Casimir bounds for Mn₃Cu as a triangle with a dangling site

Sites 1, 2, 3 are Mn²⁺ (s = 5/2); site 4 is Cu²⁺ (s = 1/2). H = Σ J Sᵢ·Sⱼ over 4 bonds (model values, cm⁻¹):
J = 30 on 3–4
J = 2 on 1–2, 1–3, 2–3
Bound E₀, the lowest of its 432 energies, by splitting H into solvable pieces.

Bounds are rounded outwards (lower ones down, upper ones up). Gaps come from the printed bounds.

If H is a sum of pieces, E₀ is at least the sum of their lowest eigenvalues. S(A) sums the spins on the sites A, so S(A)² = Σ s(s+1) + 2Σ Sᵢ·Sⱼ. Two such spins of sizes a and b, coupled to c (written a ⊗ b → c), have S(A)·S(B) = [c(c+1) − a(a+1) − b(b+1)]/2. Images are under (1 2).

Minimizing each bond, E₀ ≥ −3×2×(5/2)×(5/2 + 1) − 30×(1/2)×(5/2 + 1) = −105. That would need S₃·S(1,2,4) = −2×8.75 − 1.75 = −19.25, below its minimum −16.25.

A star is a site with some of its neighbours. A linear program shares the couplings among stars:
  S₃·S(1,2,4) ≥ −(5/2)×(11/2 + 1) = −16.25
  S₁·S(2,3) ≥ −(5/2)×(5 + 1) = −15; likewise S₂·S(1,3)
  29 S₃·S₄ ≥ −29×(1/2)×(5/2 + 1) = −50.75
Pairs in several pieces get their full J: 2×1 = 2 on 1–2, 1–3; 29 + 1 = 30 on 3–4 (and pairs equivalent by symmetry). So E₀ ≥ −16.25 − 2×15 − 50.75 = −97. No weights do better: ⟨Sᵢ·Sⱼ⟩ = −7.75 on 1–2; −7.25 on 1–3, 2–3; −1.75 on 3–4 obeys all such inequalities at this energy. But it makes S(1,2,3)² = 26.25 + 2×(−7.75 − 2×7.25) = −18.25, below its minimum 0.75.

Adding triangles:
  S(1,2,3)² ≥ (1/2)×(3/2) = 0.75
  30 S₃·S₄ ≥ −30×(1/2)×(5/2 + 1) = −52.5
Subtract the squares' s(s+1) terms, 3×8.75 = 26.25. So E₀ ≥ 0.75 − 52.5 − 26.25 = −78.

Any state's mean energy bounds E₀ from above. A collinear state with 3 down frustrates 1–2 and gives −37.5 − 2×12.5 + 12.5 = −50. In a coupled state Sᵢ acts as gᵢS(A) (projection theorem), with g = 1 at first. Joining A to B adds the energy K times the product S(A)·S(B), where K = Σ J gᵢgⱼ over the bonds between them:
  S₃ with S₄, 5/2 ⊗ 1/2 → 2: product (6 − 8.75 − 0.75)/2 = −1.75, K = 30, energy −52.5; g scales by (8.75 − 1.75)/6 = 7/6 and −1/6.
  S₁ with S(3,4), 5/2 ⊗ 2 → 5/2: product (8.75 − 8.75 − 6)/2 = −3, K = 2×(7/6) = 7/3, energy −7; g scales by (8.75 − 3)/8.75 = 23/35 and 12/35.
  S(1,3,4) with S₂, 5/2 ⊗ 5/2 → 0: product (0 − 8.75 − 8.75)/2 = −8.75, K = 2×(23/35) + 2×(2/5) = 74/35, energy −18.5.
So E₀ ≤ −52.5 − 7 − 18.5 = −78, with S = 0.

method | certified E₀ | relative gap to −78.000
4 bonds | ≥ −105.000 | 35%
+ 6 stars | ≥ −97.000 | 24%
+ 1 triangle | ≥ −78.000 | 0
SDP, ⟨O†O⟩ ≥ 0 for O linear in the spins (4 moments, <0.1 s) | ≥ −103.103 | 32%
SDP, O quadratic (13 moments, <0.1 s) | ≥ −78.0001 | <0.001%
collinear | ≤ −50.000 | 36%
coupled | ≤ −78.000 | 0

The bounds meet: E₀ = −78 cm⁻¹ exactly, and the coupled state minimizes every piece of the last split at once.